How much do the electrons of Gd¹¹⁺ repel?

Gd¹¹⁺ (iodine-like gadolinium) has 53 electrons and a fixed nucleus, with H = Σᵢ(−½∇ᵢ² − 64/rᵢ) + W (continuum, nonrelativistic, atomic units), where W sums 1/rᵢⱼ over 1378 pairs. Bound ⟨W⟩ and ⟨Σ1/rᵢ⟩ in an exact ground state, of energy E.

Bounds are rounded outwards (lower ones down, upper ones up). The gap and percentages come from the printed numbers.

The Hartree–Fock determinant [Kr] 4d¹⁰ 4f⁵ 5s² ⁶H° gives E ≤ −10786. So for any number t, a lower bound L on H + tW gives, in the ground state, t⟨W⟩ ≥ L − E ≥ L + 10786. Smearing the 53 electrons to Gaussians of width s lowers their repulsion, and their difference from a screening charge (charges q shaped like exp(−r²/a²)) has a positive Coulomb energy. Dropping that square gives Onsager's inequality W ≥ Σᵢu(rᵢ) − D, with u(r) = maxₛ[Σq erf(r/√(a² + s²))/r − 1/(√(2π)s)] and D = ΣΣqq′/√(π(a² + a′²)). That leaves independent electrons, whose lowest levels we add up. At t = 0, (q, a) = (1.8, 0.023), (6.1, 0.069), (17, 0.18), (27.9, 0.54) gives D ≤ 3852.40 (the unrounded sum of self-energies near 56.2, 215, 641, 575 and cross terms near 170, 190, 105, 607, 353, 940). At a few radii, with one term for each Gaussian and the smeared electron's self-energy last, adding the terms as rounded:

r | best s | u(r) | screened charge 64 − ru
0.01 | 0.016 | 70 + 97 + 106 + 58 − 25 = 306 | 60.9
0.03 | 0.021 | 50 + 90 + 105 + 58 − 19 = 284 | 55.5
0.1 | 0.042 | 17.9 + 56.1 + 94.5 + 57.5 − 9.5 = 216.5 | 42.4
0.3 | 0.099 | 6.0 + 20.3 + 54.5 + 52.1 − 4.0 = 128.9 | 25.3
1 | 0.33 | 1.80 + 6.10 + 17.00 + 27.19 − 1.21 = 50.88 | 13.1
3 | 1.3 | 0.60 + 2.03 + 5.66 + 9.28 − 0.31 = 17.26 | 12.2

Lower bounds on the filled levels of −½∇² − 64/r + u are 1s² −1757.05, 2s² −289.19, 2p⁶ −276.85, 3s² −70.40, 3p⁶ −64.65, 3d¹⁰ −53.62, 4s² −19.92, 4p⁶ −17.60, 4d¹⁰ −13.35, 5s² −7.99, 4f⁵ −7.97, so E ≥ −7153.25 − 3852.40 ≥ −11006. That gap, 220 or 2.0% of the upper bound's size, gets divided by t, so t can't be small, while a large t distorts the atom.

The ground state's kinetic energy is |E| (virial theorem), so rescaling it gives the sharper 2|E| − t⟨W⟩ ≤ 2√(|E||L|). As |E| − √(|E||L|) grows with |E| here, 10786 may stand for |E|. The table shows both versions.

t | L | ⟨W⟩, plain | ⟨W⟩, rescaled
−1 | −15488 | ≤ 4702 | ≤ 4278
−0.95 | −15224 | ≤ 4672 | ≤ 4271
−0.7 | −13961 | ≤ 4536 | ≤ 4244
−0.5 | −13027 | ≤ 4482 | ≤ 4271
−0.3 | −12163 | ≤ 4590 | ≤ 4453
−0.2 | −11758 | ≤ 4860 | ≤ 4756
−0.1 | −11372 | ≤ 5860 | ≤ 5783
0.1 | −10666 | ≥ 1200 | ≥ 1203
0.2 | −10353 | ≥ 2165 | ≥ 2187
0.3 | −10060 | ≥ 2420 | ≥ 2462
0.5 | −9550 | ≥ 2472 | ≥ 2547
0.7 | −9127 | ≥ 2370 | ≥ 2468
1 | −8634 | ≥ 2152 | ≥ 2271

At t = −0.7, with u and D multiplied by 0.3, (q, a) = (1.7, 0.022), (6.2, 0.064), (15.5, 0.15), (29.6, 0.33) gives 0.3D ≤ 1572.86 (the unrounded sum of self-energies near 15.7, 71.9, 192, 318 and cross terms near 52.7, 58.8, 51.5, 199, 185, 428) and, per electron, the lower bounds 1s² −1943.46, 2s² −430.90, 2p⁶ −426.38, 3s² −169.88, 3p⁶ −167.42, 3d¹⁰ −162.80, 4s² −88.10, 4p⁶ −86.78, 4d¹⁰ −84.35, 4f⁷ −81.15, so H + tW ≥ −12387.71 − 1572.86 ≥ −13961. Hence ⟨W⟩ ≤ 2(10786 − √(10786 × 13961))/(−0.7) ≤ 4244.

At t = 0.5, with u and D multiplied by 1.5, (q, a) = (2.1, 0.025), (7.3, 0.08), (18.9, 0.24), (15.6, 0.92) gives 1.5D ≤ 3858.04 (the unrounded sum of self-energies near 106, 399, 891, 158 and cross terms near 310, 278, 60.2, 923, 209, 525) and, per electron, the lower bounds 1s² −1678.16, 2s² −237.51, 2p⁶ −220.94, 3s² −41.21, 3p⁶ −34.47, 3d¹⁰ −21.68, 4s² −5.08, 4p⁶ −3.00, 17 at the edge of the continuum −0.01, so H + tW ≥ −5691.35 − 3858.04 ≥ −9550. Hence ⟨W⟩ ≥ 2(10786 − √(10786 × 9550))/0.5 ≥ 2547.

So 2547 ≤ ⟨W⟩ ≤ 4244, around the determinant's 3649. The width is 47% of that value and 7.7 times the energy gap, and rescaling removed 16% of the plain interval. The virial theorem also gives 64⟨Σ1/rᵢ⟩ = ⟨W⟩ + 2|E|, so ⟨Σ1/rᵢ⟩ is between (2547 + 21572)/64 ≥ 376 and (4244 + 22012)/64 ≤ 411. The determinant has 2 × 63.5 + 2 × 14.8 + 6 × 14.8 + 2 × 5.6 + 6 × 5.5 + 10 × 5.4 + 2 × 2.4 + 6 × 2.3 + 10 × 2.1 + 5 × 1.8 + 2 × 1.1 ≈ 394, subshell by subshell. The ratio of repulsion to nuclear attraction, ⟨W⟩/(⟨W⟩ + 2|E|), lies between 0.103 and 0.165.